First hole band in a continuum model of alternately twisted trilayer WSe₂ at 3°, with a 20 meV bias

Take a moiré period of 6.3 nm and a mass of 0.43 mₑ, rounded so that a wave p = (h, j), in reciprocal vectors 60° apart, costs 118|p|² = 118(h² + hj + j²) meV. Summing over g = (1, 0), (−1, 1), (0, −1), and with illustrative couplings, one valley's holes see −16 Σ cos(g·r + 50°) + 10 in layer 1, −32 Σ cos(g·r − 50°) in layer 2 and −16 Σ cos(g·r + 50°) − 10 in layer 3. Tunnelling out of layer 2 multiplies by −13 Σ exp(iq·r), over q = (−1/3, −1/3), (2/3, −1/3), (−1/3, 2/3). Bloch vector k has p = k + G + K in layers 1 and 3 and k + G − K in layer 2, with K = (1/3, 1/3). G is any reciprocal vector. With bands E₁(k) ≤ E₂(k) ≤ …, bound the first one's width W and the gap Δ = min E₂ − max E₁, and test whether the band is topological.

Bounds not marked as approximate are rounded outwards (lower ones down, upper ones up), scaled squared distances up and margins down. Percentages and bounds on W and Δ come from the printed numbers.

The potential is at least −61.8 and the tunnelling at most 55.2 in norm, so H ≥ 118|p|² − 117. Using that on the waves beyond a cutoff, in the Schur complement, gives a lower matrix to set against Ritz's. At Γ and ±K, combine each wave with its turns by 120°, which takes (1, 0) to (−1, 1), and by 240°, weighted by 1, ωᵐ and ω²ᵐ, with ω = exp(2πi/3). H conserves this rotation index m, and the waves with |p|² ≤ 1/3 give these small matrices:

k | m | layer: diagonal entry | size of coupling | lowest level ≤ | with more waves
Γ | 0 | 1: 118/3 + 10 − 16 cos 50° ≈ 39.05; 2: 118/3 − 32 cos 50° ≈ 18.76; 3: 118/3 − 10 − 16 cos 50° ≈ 19.05 | 26, 26 | −14.2 | [−22.5, −22.4]
Γ | 1 | 1: 118/3 + 10 − 16 cos 170° ≈ 65.09; 2: 118/3 − 32 cos 170° ≈ 70.85; 3: 118/3 − 10 − 16 cos 170° ≈ 45.09 | 13, 13 | 38.6 | [26.2, 26.3]
Γ | 2 | 1: 118/3 + 10 − 16 cos 290° ≈ 43.86; 2: 118/3 − 32 cos 290° ≈ 28.39; 3: 118/3 − 10 − 16 cos 290° ≈ 23.86 | 13, 13 | 10.6 | [8.3, 8.4]
K | 0 | 1: 118/3 + 10 − 16 cos 50° ≈ 39.05; 2: 0; 3: 118/3 − 10 − 16 cos 50° ≈ 19.05 | 13√3, 13√3 | −21.0 | [−34.0, −33.9]
K | 1 | 1: 118/3 + 10 − 16 cos 290° ≈ 43.86; 3: 118/3 − 10 − 16 cos 290° ≈ 23.86 | 0 | 23.9 | [19.0, 19.1]
K | 2 | 1: 118/3 + 10 − 16 cos 170° ≈ 65.09; 3: 118/3 − 10 − 16 cos 170° ≈ 45.09 | 0 | 45.1 | [34.1, 34.2]
−K | 0 | 1: 10; 2: 118/3 − 32 cos 50° ≈ 18.76; 3: −10 | 13√3, 13√3 | −26.3 | [−33.8, −33.7]
−K | 1 | 2: 118/3 − 32 cos 290° ≈ 28.39 | – | 28.4 | [18.7, 18.8]
−K | 2 | 2: 118/3 − 32 cos 170° ≈ 70.85 | – | 70.9 | [44.4, 44.5]

In the whole zone |k| ≤ 1/√3, and one lower matrix serves for all levels below 21 if the omitted waves lie higher:

waves | omitted waves at least | upper − lower for E₁ and E₂ at the corners
36 | 118(√(13/3) − 1/√3)² − 117 ≈ 150 | up to about 0.76
63 | 118(√(19/3) − 1/√3)² − 117 ≈ 327 | up to about 0.023
108 | 118(√(31/3) − 1/√3)² − 117 ≈ 704 | up to about 0.00013

The rotations and a mirror with complex conjugation leave 1/6 of the zone, a triangle with corners Γ = (0, 0), K′ = (2/3, −1/3) and K = (1/3, 1/3) (K′ is equivalent to −K). Cut it into cells, and let μ ≤ E₁ be the lower matrix's least eigenvalue. For any point c, μ − 118|k − c|² is concave in k, so its least value at the corners bounds the whole cell. With rounded entries, four triangles give E₁ ≥ −39.5:

corners | μ there | c | 118 × squared distance to c | least difference
Γ, (1/3, −1/6), (1/6, 1/6) | −22.5, −29.5, −29.6 | (0.25, 0) | 7.4, 2.5, 2.5 | −32.1
(1/6, 1/6), (1/3, −1/6), K | −29.6, −29.5, −34.0 | (0.33, 0.12) | 2.6, 9.6, 5.5 | −39.5
(1/3, −1/6), (1/2, 0), K | −29.5, −32.5, −34.0 | (0.33, 0.12) | 9.6, 2.8, 5.5 | −39.5
(1/3, −1/6), K′, (1/2, 0) | −29.5, −33.8, −32.5 | (0.57, −0.19) | 6.1, 1.9, 3.3 | −35.8

From above, freeze each cell's lowest state at its centre. Its energy is convex in k, so the corners prove E₁ ≤ −17.6:

corners | frozen state's energy there
Γ, (1/6, −1/12), (1/6, 1/6) | −18.9, −22.8, −25.0
(1/6, −1/12), (1/3, −1/6), (1/6, 1/6) | −23.4, −26.8, −24.1
(1/6, 1/6), (1/3, −1/6), K | −28.5, −19.4, −28.5
(1/3, −1/6), K′, K | −26.0, −26.2, −17.6

E₂ is bounded from below like E₁, after adding to the lower matrix a large multiple of the projector on the centre's lowest state, which has rank one. Conversely, E₁ ≤ −33.90049 at K, E₁ ≥ −22.43784 at Γ and E₂ ≤ −2.14885 at −K, so Δ ≤ 20.28899 and W ≥ 11.46265. The slack is the distance to that, as a share of it. Now bisect the worst cell repeatedly, each half keeping its parent's bound if that is better. Here the corner values and distances aren't rounded.

triangles, at most | min E₁ ≥ | max E₁ ≤ | min E₂ ≥ | W ≤ | slack | time
4 | −39.3 | −17.6 | −3.1 | 21.7 | 89% | 0.3 s
16 | −34.14 | −22.37 | −2.15 | 11.77 | 2.7% | 1.5 s
64 | −33.90053 | −22.43782 | −2.14891 | 11.46271 | 0.00052% | 3.8 s

So 11.46265 ≤ W ≤ 11.46271 and 20.28891 ≤ Δ ≤ 20.28899 meV. The band is isolated, with Δ/W ≥ 1.7, and has m = 0, 0 and 0 at Γ, K and −K. Up to sign, their sum is the Chern number modulo 3, so that is a multiple of 3, perhaps zero.

As the phase varies from its 50°, these are the lowest state's m and the least margin by which it lies below the next:

phase | Γ | K | −K
10° | 0, by 54 | 0, by 61 | 0, by 38
40° | 0, by 38 | 0, by 58 | 0, by 33
70° | 0, by 13 | 0, by 43 | 0, by 27
100° | 2, by 10 | 0, by 35 | 0, by 20
130° | 2, by 22 | 0, by 33 | 0, by 15
160° | 2, by 14 | 0, by 33 | 0, by 21

So bands 1 and 2 touch at Γ between 70 and 100°.